Quantum Max Cut on a graph with 13 vertices and 20 edges

On 13 qubits, hᵢⱼ = (1 − SWAPᵢⱼ)/2 projects on a singlet. Bound the top eigenvalue λ of Σ hᵢⱼ over the 20 edges 1–2, 1–9, 2–3, 2–12, 3–4, 3–6, 4–5, 4–10, 5–6, 5–8, 6–7, 7–8, 7–12, 8–9, 9–10, 10–11, 10–13, 11–12, 11–13, 12–13.

Bounds are rounded outwards (lower ones down, upper ones up). Percentages come from the printed bounds, and the share of λ that the matching achieves is rounded down.

Any state's score bounds λ from below. A maximum cut, {1,4,6,8,10,12} | {2,3,5,7,9,11,13}, misses 2–3, 4–10, 11–13, and scores 17/2 as a product state. Singlets on the matching 1–9, 3–4, 5–8, 6–7, 10–13, 11–12 leave 1/4 on the other edges, and score 6 + 14/4 = 9.5.

From above, a star of d edges has Σh ≤ (d+1)/2, so the positive parts of 2⟨h⟩ − 1 form a fractional matching. Its dual, yᵢ + yⱼ ≥ 1 with y = 1/2 on every vertex, gives λ ≤ (20 + 6.5)/2 = 13.25.

Squares of Hermitian operators are nonnegative, and expand by h² = h and {hᵢⱼ, hᵢₖ} = (hᵢⱼ + hᵢₖ − hⱼₖ)/2. Images are under the 4 symmetries generated by (11 13) and (2 9)(3 8)(4 7)(5 6)(10 12).
  (3 − 2(h₁,₂ + h₁,₉))² = 9 − 6(h₁,₂ + h₁,₉) − 2h₂,₉, weight 8
  (2 − (h₁,₂ + h₂,₃ + h₂,₁₂))² = 4 − 2(h₁,₂ + h₂,₃ + h₂,₁₂) − 0.5(h₁,₃ + h₁,₁₂ + h₃,₁₂), weight 24, 2 images
  (2 − (h₂,₃ + h₃,₄ + h₃,₆))² = 4 − 2(h₂,₃ + h₃,₄ + h₃,₆) − 0.5(h₂,₄ + h₂,₆ + h₄,₆), weight 24, 2 images
  (2 − (h₃,₄ + h₄,₅ + h₄,₁₀))² = 4 − 2(h₃,₄ + h₄,₅ + h₄,₁₀) − 0.5(h₃,₅ + h₃,₁₀ + h₅,₁₀), weight 24, 2 images
  (2 − (h₃,₆ + h₅,₆ + h₆,₇))² = 4 − 2(h₃,₆ + h₅,₆ + h₆,₇) − 0.5(h₃,₅ + h₃,₇ + h₅,₇), weight 24, 2 images
  (6 − 2(h₂,₁₂ + h₇,₁₂) − 3(h₁₁,₁₂ + h₁₂,₁₃))² = 36 − 12(h₂,₁₂ + h₇,₁₂) − 16.5(h₁₁,₁₂ + h₁₂,₁₃) − 2h₂,₇ − 3(h₂,₁₁ + h₂,₁₃ + h₇,₁₁ + h₇,₁₃) − 4.5h₁₁,₁₃, weight 4, 2 images
  (3 − 2(h₁₀,₁₁ + h₁₀,₁₃ + h₁₁,₁₃))² = 9 − 6(h₁₀,₁₁ + h₁₀,₁₃ + h₁₁,₁₃), weight 5, 2 images
The weighted sum is ≥ 0, with constant 8×9 + 2×24×4 + 2×24×4 + 2×24×4 + 2×24×4 + 2×4×36 + 2×5×9 = 1218. Dropping non-edges, each coefficient of −h should reach 96:
  1–2, 1–9: 8×6 + 24×2 = 96
  2–3, 8–9: 2×24×2 = 96
  2–12, 9–10: 24×2 + 4×12 = 96
  3–4, 7–8: 2×24×2 = 96
  3–6, 5–8: 2×24×2 = 96
  4–5, 6–7: 2×24×2 = 96
  4–10, 7–12: 24×2 + 4×12 = 96
  5–6: 2×24×2 = 96
  10–11, 10–13, 11–12, 12–13: 4×16.5 + 5×6 = 96
  11–13: 2×4×4.5 + 2×5×6 = 96
So λ ≤ 1218/96 = 12.6875.

Diagonalization certifies 11.6246 ≤ λ ≤ 11.6247. Measured from the lower end, the stars are 14% off and these squares 9.1%. At level k of a hierarchy, a semidefinite program finds the best sum of squares of degree-k polynomials in Paulis or swaps:
  Pauli level 1 (37 moments): λ ≤ 16.9447, 46% off
  swap level 1 (857 moments, 0.4 s): λ ≤ 12.0078, 3.3% off
  Pauli level 2 (857 moments, 0.9 s): λ ≤ 11.7641, 1.2% off

Uncertified ⟨h⟩ at swap level 1 (in brackets, the top eigenstate), for one edge of each symmetry class: 0.71 (0.70) on 1–2, 0.60 (0.50) on 2–3, 0.57 (0.55) on 2–12, 0.71 (0.77) on 3–4, 0.59 (0.57) on 3–6, 0.63 (0.58) on 4–5, 0.54 (0.45) on 4–10, 0.70 (0.73) on 5–6, 0.58 (0.66) on 10–11, 0.30 (0.00) on 11–13. The relaxation puts 24.211 on the 78 pairs within {1…13}, where a total spin ≥ 1/2 allows (13 − 1)(13 + 3)/8 = 24. That constraint alone gives 11.9711, closing 10% of the gap.

Total spin 13/2 scores 0. For each lower total spin S, the top eigenvalue, and its bound from swap level 1 with ⟨hS²⟩ = S(S+1)⟨h⟩ imposed:
  S = 11/2, irrep [12,1], dimension 13 − 1 = 12: 2.993; bound 3.060
  S = 9/2, irrep [11,2], dimension 78 − 13 = 65: 5.610; bound 5.968
  S = 7/2, irrep [10,3], dimension 286 − 78 = 208: 7.899; bound 8.409
  S = 5/2, irrep [9,4], dimension 715 − 286 = 429: 9.580; bound 10.182
  S = 3/2, irrep [8,5], dimension 1287 − 715 = 572: 10.757; bound 11.342
  S = 1/2, irrep [7,6], dimension 1716 − 1287 = 429: 11.625; bound 11.967
Only S = 1/2 has a bound reaching λ.

By the printed squares alone, the matching achieves 9.5/12.6875 ≥ 74.8% of λ. With an integral matching the star formula would read (20 + 6)/2 = 13, and the squares prove that too.